The best shape of cluster for the t–J model on the breathing kagome lattice at n = 2/3

Spin-½ electrons move on an infinite two-dimensional lattice with sites A, B and C in each cell, and the operators c are projected so that no site is doubly occupied. Each cell's bonds, with the far end's cell offset in brackets, are of two types:
  α (up triangles): A–B, A–C, B–C, with t = 1, J = 2
  β (down triangles): B–A(1,0), C–A(0,1), B–C(1,−1), with t = 0.7, J = 0.98
Each site has four bonds.

  H = Σ_bonds [−t T_ij + J(S_i·S_j − (1/4) n_i n_j)],

with T_ij = Σ_σ (c†_iσ c_jσ + h.c.), n_i = n_i↑ + n_i↓ and S_i the spin at i. There are n = 2/3 electrons per site, or 2 per cell, and e is the ground-state energy per site.

Which of these clusters of five sites gives the highest lower bound on e? Sites are named by position, so B10 is site B of cell (1,0).
  (a) B00 C00 A01 B01 A10
  (b) B01 C01 A02 C10 A11
  (c) A01 B01 A10 C10 A11
  (d) A00 B00 C00 A01 A10
  (e) A00 B00 C00 A01 B01
  (f) A01 B01 C01 C10 A11

Bounds are rounded outwards (lower ones down, upper ones up). Gaps come from the printed numbers.

Averaging a ground state over the lattice's symmetries keeps its energy and gives equivalent terms equal means. All sites are equivalent. So if a cluster operator h has the same total coefficient, for each type of term, as one cell of H − μ Σ n_i, then 3e − 2μ = ⟨h⟩, which is at least the lowest level λ of h over all sectors of particle number and Sᶻ. Each bound has its own best μ, and a cluster's means refer to a mixture of the lowest states of h with the right density. A cell has three α bonds and three β bonds, so with the sites numbered as listed, equal weights are:
cluster | bonds | shape | weight of a bond (α, β) | of a site
(a) | α 12 34, β 15 23 | path | 3/2, 3/2 | 3/5
(b) | α 12, β 14 15 23 45 | triangle, two dangling sites | 3, 3/4 | 3/5
(c) | α 12 34, β 24 25 45 | triangle, two dangling sites | 3/2, 1 | 3/5
(d) | α 12 13 23, β 25 34 | triangle, two dangling sites | 1, 3/2 | 3/5
(e) | α 12 13 23 45, β 34 | triangle, two dangling sites | 3/4, 3 | 3/5
(f) | α 12 13 23, β 24 25 45 | two triangles | 1, 1 | 3/5

Upper bounds come from trial states. Uncorrelated sites, filled at random, have energy −149/450. A Fermi sea with one fixed spin direction on each site in a tripled cell (a net spin of 0.08 per site, densities that differ by up to 0.68 on equivalent sites) gives e ≤ −0.9119. Separate strips holding 8/9 of the bonds, in matrix-product states of bond dimension 120, give e ≤ −1.5017. A gap is the distance from a lower bound to −1.5017, relative to the energy −149/450 + 1.5017 ≈ 1.1706 gained over the uncorrelated sites.

Each bound is at its best μ. N lists the particle numbers in one optimal mixture, with uncertified probabilities.
cluster | equal weights | optimized weights | gap | N | seconds
(a) | −2.0101 | −1.8807 | 32% | 3 (0.67), 4 (0.33) | 0.1
(b) | −2.3144 | −1.8268 | 28% | 2 (0.09), 3 (0.49), 4 (0.42) | <0.1
(c) | −1.9418 | −1.7543 | 22% | 2 (0.38), 3 (0.26), 5 (0.36) | <0.1
(d) | −1.7278 | −1.6816 | 15% | 3 (0.67), 4 (0.33) | <0.1
(e) | −1.7983 | −1.7207 | 19% | 3 (0.67), 4 (0.33) | <0.1
(f) | −1.7775 | −1.5993 | 8.3% | 2 (0.134), 3 (0.440), 4 (0.384), 5 (0.042) | <0.1

Cluster (f) is best after optimization, while with equal weights (d) is best. Here a cluster with more bonds always gives the better optimized bound. Reweighting helps (b) most, by 0.4876.

The weights of (a), at μ = −1.73, round to
  h = −1.82 T_12 − 1.18 T_34 − 0.58 T_15 − 1.52 T_23 + 3.7 S_1·S_2 + 2.3 S_3·S_4 + 0.8 S_1·S_5 + 2.14 S_2·S_3 − 0.9 n_1 n_2 − 0.6 n_3 n_4 − 0.275 n_1 n_5 − 0.46 n_2 n_3 + 1.5 n_1 + 1.59 n_2 + 1.1 n_3 + 0.82 n_4 + 0.18 n_5.
With 0, 1, 2, … electrons the lowest levels are about 0.00, −1.20, −2.09, −2.182, −2.182, −1.76. The proved minimum gives e ≥ [−2.1819 − 1.73 × 2]/3 ≥ −1.8807.

The weights of (d), at μ = −0.52, round to
  h = −1.35(T_12 + T_13)/2 − 1.65 T_23 − 2.1(T_25 + T_34)/2 + 3.23(S_1·S_2 + S_1·S_3)/2 + 2.77 S_2·S_3 + 2.94(S_2·S_5 + S_3·S_4)/2 − 0.46(n_1 n_2 + n_1 n_3)/2 − 1.04 n_2 n_3 − 0.735(n_2 n_5 + n_3 n_4)/2 − 0.11 n_1 + 1.4(n_2 + n_3)/2 + 0.27(n_4 + n_5)/2.
The levels are about 0.00, −1.97, −3.77, −4.003, −4.007, −3.72. The proved minimum gives e ≥ [−4.0072 − 0.52 × 2]/3 = −1.6824. A separate certificate, not shown, has less rounded coefficients, and its own minimum over all particle numbers gives −1.6816.

For (f), at μ = −0.72, h is the sum over rows of the coefficient times the average of the operators.
operators | equal share | mean at equal shares (uncertified) | optimized coefficient, rounded
T_ij on α bonds, total −3:
  T_12, T_23 | 2/3 | 0.56 | −3.29
  T_13 | 1/3 | 0.57 | 0.29
T_ij on β bonds, total −2.1:
  T_24, T_25 | 2/3 | 0.36 | −2.08
  T_45 | 1/3 | 0.70 | −0.02
S_i·S_j on α bonds, total 6:
  S_1·S_2, S_2·S_3 | 2/3 | −0.19 | 5.7
  S_1·S_3 | 1/3 | −0.32 | 0.3
n_i n_j on α bonds, total −1.5:
  n_1 n_2, n_2 n_3 | 2/3 | 0.41 | −1.64
  n_1 n_3 | 1/3 | 0.43 | 0.14
S_i·S_j on β bonds, total 2.94:
  S_2·S_4, S_2·S_5 | 2/3 | −0.08 | 2.91
  S_4·S_5 | 1/3 | −0.20 | 0.03
n_i n_j on β bonds, total −0.735:
  n_2 n_4, n_2 n_5 | 2/3 | 0.39 | −0.8
  n_4 n_5 | 1/3 | 0.27 | 0.065
n_i, total 2.16:
  n_1, n_3 | 2/5 | 0.71 | 0.46
  n_2 | 1/5 | 0.69 | 1.6
  n_4, n_5 | 2/5 | 0.61 | 0.1
The levels are about 0.00, −1.84, −3.356, −3.360, −3.358, −3.358. The proved minimum gives e ≥ [−3.3599 − 0.72 × 2]/3 ≥ −1.6000. A separate certificate with less rounded coefficients gives −1.5993. Equal weights let ⟨T_45⟩ exceed ⟨T_24⟩ by 0.34, and the optimum brings both to about 0.33.

The gap 0.0976 of (f) splits among the terms of H by the difference of their uncertified means:
term | coefficient per site | mean in the bound | in the best trial state | part of the gap
T_ij on α bonds | −1 | 0.57299 | 0.62844 | −0.0555
T_ij on β bonds | −0.7 | 0.33015 | 0.13974 | 0.1333
S_i·S_j on α bonds | 2 | −0.21057 | −0.23442 | −0.0477
n_i n_j on α bonds | −0.5 | 0.37228 | 0.34842 | 0.0119
S_i·S_j on β bonds | 0.98 | −0.08399 | −0.02473 | 0.0581
n_i n_j on β bonds | −0.245 | 0.43085 | 0.44157 | −0.0026
These approximate parts add up to 0.0975.

Two shapes can share H, each adding its own λ. Pairing (f) with (a), (b), (c), (d) or (e) gains nothing at this precision.

Result: −1.5993 ≤ e ≤ −1.5017, a gap of 8.3%. The lower bound comes from the separate certificate for cluster (f). The best mean-field energy found, −0.9119, is too high by 0.5898 to 0.6874.

With J tripled, the optimized bounds become (a) −4.6126, (b) −4.5772, (c) −4.5772, (d) −3.5012, (e) −3.5016 and (f) −3.2290, so the lead is unchanged.